Counting the levels of the Cornell potential for charmonium

In the continuum in three dimensions, H = −0.625∇² + V(r), in GeV and GeV⁻¹, for two quarks of mass 1.6, with V(r) = −0.25/r + 0.15r. For E = 1.6, 1.3 and 1, limit the number N(ℓ) of levels below E with angular momentum ℓ, and the total Σ(2ℓ + 1)N(ℓ).

Limits and their constants are rounded outwards to the digits shown (lower ones down, upper ones up), before being turned into whole counts. The tables' limits and the percentages come from the printed numbers.

In t = ln r, N(ℓ) counts the levels of −d²/dt² − q below −λ², where λ = ℓ + ½ and q = r²(E − V)/0.625. At E = 1.6, q = 0.08r(5 + 32r − 3r²), which peaks at r ≈ 7.2 and vanishes at 10.8. As q ≤ 46.02 ≤ 7.5², only ℓ ≤ 6 can count (Hardy). Each nodal interval needs its own share of ∫q₊^p dt, where q₊ = max(q, 0) (Bargmann for p = 1, otherwise Glaser–Martin–Grosse–Thirring):
∫q₊ dt ≈ 52.843, times 1/2, gives N ≤ 26.43/λ
∫q₊² dt ≈ 1630.3, times 3/16, gives N ≤ 305.7/λ³
∫q₊⁴ dt ≈ 2377900, times 945/8192, gives N ≤ 274400/λ⁷
∫√q₊ dt ≈ 12.374, times 2/π, gives N ≤ 7.88, as V is monotonic (Calogero–Cohn)
Solvable wells in t, with y ∝ r^b, give both limits. Morse's c + A(2y − y²) has ⌈(√A − √(λ² − c))/|b| − ½⌉ levels. A negative count means none. Interval arithmetic proves:
(a) Aimed at ℓ = 0, y = (r/7.2)² allows q ≥ 46(2y − y²), so N ≥ ⌈2.891 − λ/2⌉.
(b) Aimed at ℓ = 0, y = (r/7.2)^(3/2) allows q ≤ 0.02 + 46(2y − y²), so N ≤ ⌈4.022 − 2√(λ² − 0.02)/3⌉.
The table has the three integral limits that depend on λ, which are to be rounded down, and the lettered ones, which are to be rounded up. Then come the range that all the limits prove, Calogero and Cohn's included, and the true N from a validated node count.
ℓ | p=1 | p=2 | p=4 | (a) | (b) | proved | N
0 | 52.9 | 2450 | 35200000 | 2.64 | 3.71 | 3–4 | 4
1 | 17.7 | 90.6 | 16100 | 2.14 | 3.03 | 3–4 | 3
2 | 10.6 | 19.6 | 450 | 1.64 | 2.36 | 2–3 | 2
3 | 7.56 | 7.14 | 42.7 | 1.14 | 1.70 | 2 | 2
4 | 5.88 | 3.36 | 7.35 | 0.64 | 1.03 | 1–2 | 1
5 | 4.81 | 1.84 | 1.81 | 0.14 | 0.36 | 1 | 1
6 | 4.07 | 1.12 | 0.56 | −0.36 | −0.31 | 0 | 0
The total, 57, is bracketed by 3 + 9 + 10 + 14 + 9 + 11 = 56 and 4 + 12 + 15 + 14 + 18 + 11 = 74. For ℓ ≤ 6, Bargmann alone allows 343, and all the integrals 150. Numerically, as λ rises from ½, N drops at λ ≈ 0.65, 2.43, 4.19 and 5.92. These have Σλ ≈ 13.19 and Σλ³ ≈ 295.7, which are 50% and 97% of their Lieb–Thirring limits, 26.43 and 305.7.

At E = 1.3, q = 0.08r(5 + 26r − 3r²), which peaks at r ≈ 5.9 and vanishes at 8.85. As q ≤ 25.48 ≤ 5.5², only ℓ ≤ 4 can count. The integrals are about 29.543, 503.17, 224770 and 9.3799, so N ≤ 14.78/λ, 94.35/λ³, 25930/λ⁷ and 5.98.
(a) Aimed at ℓ = 0, y = (r/5.9)² allows q ≥ 25(2y − y²), so N ≥ ⌈2.000 − λ/2⌉.
(b) Aimed at ℓ = 0, y = (r/5.9)^(3/2) allows q ≤ 0.01 + 26(2y − y²), so N ≤ ⌈2.900 − 2√(λ² − 0.01)/3⌉.
ℓ | p=1 | p=2 | p=4 | (a) | (b) | proved | N
0 | 29.6 | 755 | 3320000 | 1.75 | 2.58 | 2–3 | 3
1 | 9.86 | 27.96 | 1520 | 1.25 | 1.91 | 2 | 2
2 | 5.92 | 6.04 | 42.5 | 0.75 | 1.24 | 1–2 | 1
3 | 4.23 | 2.21 | 4.04 | 0.25 | 0.57 | 1 | 1
4 | 3.29 | 1.04 | 0.70 | −0.25 | −0.09 | 0 | 0
The total, 21, is bracketed by 2 + 6 + 5 + 7 = 20 and 3 + 6 + 10 + 7 = 26.

At E = 1, q = 0.08r(5 + 20r − 3r²), which peaks at r ≈ 4.6 and vanishes at 6.91. As q ≤ 12.34 ≤ 4.5², only ℓ ≤ 3 can count. The integrals are about 14.567, 119.53, 12501 and 6.7306, so N ≤ 7.284/λ, 22.42/λ³, 1443/λ⁷ and 4.29.
(a) Aimed at ℓ = 0, y = (r/4.6)² allows q ≥ 12(2y − y²), so N ≥ ⌈1.232 − λ/2⌉.
(b) Aimed at ℓ = 0, y = (r/4.6)^(3/2) allows q ≤ 0.01 + 13(2y − y²), so N ≤ ⌈1.904 − 2√(λ² − 0.01)/3⌉.
ℓ | p=1 | p=2 | p=4 | (a) | (b) | proved | N
0 | 14.6 | 180 | 185000 | 0.98 | 1.58 | 1–2 | 2
1 | 4.86 | 6.65 | 84.5 | 0.48 | 0.91 | 1 | 1
2 | 2.92 | 1.44 | 2.37 | −0.02 | 0.24 | 0–1 | 1
3 | 2.09 | 0.53 | 0.23 | −0.52 | −0.42 | 0 | 0
The total, 10, is bracketed by 1 + 3 = 4 and 2 + 3 + 5 = 10.